Bounds on the charge gap of isoquinoline in the Pariser–Parr–Pople model

The molecule is C₉H₇N, with the SMILES c1ccc2cnccc2c1. Its 10 heavy atoms, numbered in that order, have one π orbital each, and the 11 bonds are 1–2–…–10, 1–10 and 4–9. The Hamiltonian is H = −t Σ hᵢⱼ + Σ εᵢnᵢ + U Σ nᵢ↑nᵢ↓ + Σ Vᵢⱼ(nᵢ − 1)(nⱼ − 1), where hᵢⱼ = Σσ (c†ᵢσ cⱼσ + h.c.) hops along a bond. Here t = 2.4 eV and U = 11.13 eV. The site energy εᵢ is −2 eV on nitrogen 6, and 0 elsewhere. The geometry is idealized as flat, with bonds of 1.4 Å and regular rings. The last sum has each pair of atoms once. At r Å apart, Vᵢⱼ is the Mataga–Nishimoto form U/(1 + Ur/14.4) rounded to 0.01 eV, which at the shortest distances gives 5.35 eV at 1.40 Å, 3.87 eV at 2.425 Å and 3.52 eV at 2.80 Å.

E(N) is the lowest energy of this finite lattice model with N π electrons and any spin. We bound Δ = E(11) + E(9) − 2E(10), the model's ionization energy less its electron affinity.

Bounds are rounded outwards (lower ones down, upper ones up). Differences and percentages come from the printed numbers.

The Hückel levels are −5.7261, −4.4012, −3.1931, −2.6821, −1.5815, 1.2963, 2.1044, 3.0785, 3.6484 and 5.4565 eV, so 10 free electrons close a shell below a gap of 2.8778 eV. Atom by atom, the frontier orbitals are (0.20, −0.31, −0.41, 0.05, 0.35, 0.18, −0.38, −0.43, 0.09, 0.45) at −1.5815 eV and (0.33, 0.18, −0.42, 0.05, 0.53, −0.34, −0.07, 0.37, −0.14, −0.35) at 1.2963 eV. The interaction alone is least for occupations such as 1111111110, 1111111111 and 2111111111, with 9, 10 and 11 electrons.

energy | N = 9 | N = 10 | N = 11 | second difference
free electrons | −33.5865 | −35.1680 | −33.8717 | 2.8778
least interaction energy | 0 | 0 | 11.13 | 11.13
best determinant found (upper bounds) | −21.922 | −20.115 | −11.204 | 7.104
Lanczos vector (upper bounds) | −23.958 | −22.431 | −13.231 | 7.673

The Lanczos vectors have spins 1/2, 0 and 1/2. To prove Δ > 0, lower bounds on E(9) and E(11) must add up to more than 2×(−22.431) = −44.862 eV. For each N we minimize ⟨H⟩ over moments for which ⟨A†B⟩ is a positive semidefinite matrix and ⟨A†(Σnᵢ − N)⟩ = 0, and verify the dual solution in interval arithmetic. For N = 9 and 11 every multiplet has a member with total Sᶻ = ½, so that is fixed too. Rung 0 draws A and B from 1, cᵢσ, nᵢ, nᵢ↑nᵢ↓, cᵢ↑cᵢ↓ and the spins Sᵢ, and each later rung adds a family, all together with adjoints, spin-rotated images and i ↔ j.

rung | added | most moments | seconds | E(9) ≥ | E(10) ≥ | E(11) ≥ | Δ ≥ | Δ ≤
0 | – | 615 | 0.8 | −34.330 | −34.840 | −23.713 | −13.181 | 32.491
1 | nᵢ↓cᵢ↑ on the 10 atoms | 885 | 1.6 | −27.873 | −25.785 | −17.193 | −0.204 | 14.381
2 | c†ᵢσ cⱼσ′ and cᵢσ cⱼσ′ on the 11 bonds | 2615 | 23 | −26.012 | −24.113 | −15.325 | 3.525 | 11.037
3 | Sᶻᵢcⱼ↑ + S⁻ᵢcⱼ↓ on the 11 bonds | 3647 | 47 | −25.436 | −23.425 | −14.741 | 4.685 | 9.661

Rung 2 is the first to prove Δ > 0. By the last, 10 electrons are favoured over both 9 and 11 for every chemical potential between −22.431 + 25.436 = 3.005 and −14.741 + 22.431 = 7.690 eV. From rung 2 on, the interaction provably widens the free gap of 2.8778 eV. The last brackets on the three energies are 1.478, 0.994 and 1.510 eV wide, which makes that on Δ 4.976 eV wide, or 65% of the trial states' |Δ|.

Rung 2 gives these bounds when it is told less about the sector.

rung 2 with | E(9) ≥ | E(10) ≥ | E(11) ≥ | Δ ≥ | Δ ≤
no condition on Sᶻ | −26.392 | −24.113 | −15.699 | 2.771 | 11.037
only ⟨Σnᵢ⟩ = N | −26.392 | −24.113 | −15.699 | 2.771 | 11.037

These are some of the last rung's uncertified moments, with the trial states' in brackets.

moment | N = 9 | N = 10 | N = 11
⟨n₁⟩ | 0.889 (0.909) | 0.993 (0.994) | 1.102 (1.097)
⟨n₂⟩ | 0.885 (0.890) | 0.997 (0.999) | 1.098 (1.071)
⟨n₃⟩ | 0.871 (0.841) | 0.993 (0.995) | 1.107 (1.126)
⟨n₄⟩ | 0.951 (0.988) | 1.000 (1.002) | 1.044 (1.010)
⟨n₅⟩ | 0.823 (0.789) | 0.931 (0.923) | 1.063 (1.095)
⟨n₆⟩ | 1.061 (1.095) | 1.154 (1.154) | 1.285 (1.321)
⟨n₇⟩ | 0.829 (0.816) | 0.950 (0.948) | 1.045 (1.004)
Σ⟨nᵢ↑nᵢ↓⟩ | 1.135 (1.326) | 1.595 (1.679) | 2.130 (2.319)